Building a superpotential for a Navarro–Frenk–White halo, one function at a time

In the continuum in three dimensions, H = −½∇² + V(r) (ħ = 1, unit mass), with V(r) = −0.5 ln(1 + r)/r. Bound the lowest level E with ℓ = 0 and with ℓ = 1 by factorizing H. Errors are relative to the binding energy.

Bounds are rounded outwards (lower ones down, upper ones up). Errors come from the printed numbers, unless stated otherwise.

For ℓ = 0 and any φ(r), let A = d/dr − 1/r + φ. On reduced radial functions H = ½A†A + L, where L = V + ½(φ′ + 2φ/r − φ²), so E ≥ inf L (Barta), as A†A ≥ 0. If the solution of Au = 0 has a finite norm and energy, it gives the upper bound ⟨L⟩. Maximizing inf L is a convex problem. Of 27 candidate terms, each step adds the one that does best and can be rounded and proved in interval arithmetic, with near ties going to the shorter formula. A few of the others, picked by rank, are compared with it, using unrounded and uncertified optima. The tables give each step's bounds, L at a few radii, and the time to round and prove the lower bound. Errors are measured from the middle of the node count's interval.

1. Alone, r/√(1 + r²) leaves an error of 9.4%. Using a constant instead would make it 1.3 times as large, and using r e^(−0.2r) instead would make it 1.6 times as large. With φ = 0.3r/√(1 + r²), L = −0.5 ln(1 + r)/r + 0.45/√(1 + r²) − 0.045r²/(1 + r²) − 0.15r²/(1 + r²)^(3/2) ≥ −0.172, tightest at r ≈ 3.0. Here u = r exp(−0.3√(1 + r²)).
2. Adding r/(4 + r²) removes 83% of the error. That gain would be 96% as large with r/√(25 + r²), under 1% with 1/√r and under 1% with a constant. With φ = 0.47r/√(1 + r²) − 0.674r/(4 + r²), L = −0.5 ln(1 + r)/r + 0.705/√(1 + r²) − 0.11045r²/(1 + r²) − 1.011/(4 + r²) − 0.235r²/(1 + r²)^(3/2) + 0.31678r²/((4 + r²)√(1 + r²)) + 0.446862r²/(4 + r²)² ≥ −0.1597, tightest at r ≈ 2.2 and 6.1. Here u = r (4 + r²)^(0.337) exp(−0.47√(1 + r²)).
3. Adding r/√(25 + r²) removes 48% of the error. That gain would be 98% as large with r/(1 + r²), under 1% with 1/√r and under 1% with a constant. With φ = 0.24r/√(1 + r²) − 0.2r/(4 + r²) + 0.193r/√(25 + r²), φ′ = 0.24/(1 + r²)^(3/2) + 0.2(2 + r)(r − 2)/(4 + r²)² + 4.825/(25 + r²)^(3/2) and L ≥ −0.1585, tightest at r ≈ 2.2 and 5.6.
4. Adding e^(−0.5r) removes 58% of the error. That gain would be 93% as large with a constant. The term r/√(1 + r²) drops out. With φ = 0.26r/(4 + r²) + 0.4032r/√(25 + r²) + 0.0353e^(−0.5r), φ′ = −0.26(2 + r)(r − 2)/(4 + r²)² + 10.08/(25 + r²)^(3/2) − 0.01765e^(−0.5r) and L ≥ −0.15773, tightest at r ≈ 2.2 and 5.3.
5. Adding e^(−r) removes 50% of the error. That gain would be 79% as large with r/√(400 + r²). With φ = 0.05r/(4 + r²) + 0.438r/√(25 + r²) + 0.223e^(−0.5r) − 0.2185e^(−r), φ′ = −0.05(2 + r)(r − 2)/(4 + r²)² + 10.95/(25 + r²)^(3/2) − 0.1115e^(−0.5r) + 0.2185e^(−r) and L ≥ −0.15745, tightest at r ≈ 2.2 and 6.4.

A validated node count gives −0.15717501 < E < −0.15717500.
step | lower | error | upper | error | L(0.6) | L(2.2) | L(4.1) | L(6.8) | L(10) | time
1 | −0.172 | 9.4% | −0.1553 | 1.2% | −0.052 | −0.167 | −0.168 | −0.151 | −0.134 | 20 ms
2 | −0.1597 | 1.6% | −0.15702 | 0.099% | −0.0707 | −0.1597 | −0.1590 | −0.1596 | −0.1575 | 60 ms
3 | −0.1585 | 0.84% | −0.157150 | 0.016% | −0.1251 | −0.1583 | −0.1581 | −0.1581 | −0.1549 | 90 ms
4 | −0.15773 | 0.35% | −0.157152 | 0.015% | −0.15661 | −0.15773 | −0.15756 | −0.15724 | −0.15336 | 0.1 s
5 | −0.15745 | 0.17% | −0.1571721 | 0.0018% | −0.15688 | −0.15744 | −0.15716 | −0.15743 | −0.15599 | 0.1 s

Refitting without one term multiplies the final unrounded error by 1.1 (r/(4 + r²)), 23 (r/√(25 + r²)), 2.4 (e^(−0.5r)) and 2.1 (e^(−r)). At step 5 the dual optimum (uncertified), the lowest-energy distribution that these terms can't rule out, puts probabilities 0.009, 0.458 and 0.533 at r ≈ 0.340, 2.32 and 6.35. Its ⟨r⟩ ≈ 4.45 and ⟨V⟩ ≈ −0.206 compare with the true 4.48 and −0.206.

For ℓ = 1, L = V + ½(φ′ + 4φ/r − φ²).

1. Alone, r/√(4 + r²) leaves an error of 5.0%. Using a constant instead would make it 1.3 times as large, and using 1/(20 + r) instead would make it 2.4 times as large. With φ = 0.32r/√(4 + r²), L = −0.5 ln(1 + r)/r + 0.8/√(4 + r²) − 0.0512r²/(4 + r²) − 0.16r²/(4 + r²)^(3/2) ≥ −0.1068, tightest at r ≈ 8.0. Here u = r² exp(−0.32√(4 + r²)).
2. Adding r/(25 + r²) removes 73% of the error. That gain would be 35% as large with r e^(−0.2r). With φ = 0.415r/√(4 + r²) − 1.17r/(25 + r²), L = −0.5 ln(1 + r)/r + 1.0375/√(4 + r²) − 0.0861125r²/(4 + r²) − 2.925/(25 + r²) − 0.2075r²/(4 + r²)^(3/2) + 0.48555r²/((25 + r²)√(4 + r²)) + 0.48555r²/(25 + r²)² ≥ −0.1031, tightest at r ≈ 6.2 and 18. Here u = r² (25 + r²)^(0.585) exp(−0.415√(4 + r²)).
3. Adding r e^(−0.2r) removes 14% of the error. That gain would be 93% as large with r e^(−0.01r²). With φ = 0.44r/√(4 + r²) − 2.1r/(25 + r²) + 0.036r e^(−0.2r), φ′ = 1.76/(4 + r²)^(3/2) + 2.1(5 + r)(r − 5)/(25 + r²)² + 0.0072(5 − r)e^(−0.2r) and L ≥ −0.1029, tightest at r ≈ 5.5 and 11.

A validated node count gives −0.1017158 < E < −0.1017157.
step | lower | error | upper | error | L(2) | L(5) | L(8) | L(12) | L(20) | time
1 | −0.1068 | 5.0% | −0.10111 | 0.60% | −0.0457 | −0.1004 | −0.1068 | −0.1037 | −0.0949 | 30 ms
2 | −0.1031 | 1.4% | −0.10158 | 0.13% | −0.0625 | −0.1025 | −0.1028 | −0.1028 | −0.1030 | 70 ms
3 | −0.1029 | 1.2% | −0.101615 | 0.099% | −0.0632 | −0.1027 | −0.1026 | −0.1028 | −0.1016 | 90 ms

At step 3 the dual optimum (uncertified), the lowest-energy distribution that these terms can't rule out, puts probabilities 0.588, 0.400 and 0.012 at r ≈ 5.48, 11.1 and 82.9. Its ⟨r⟩ ≈ 8.66 and ⟨V⟩ ≈ −0.145 compare with the true 8.41 and −0.143.

These factorizations alone put the excitation energy between 0.0542 and 0.0559.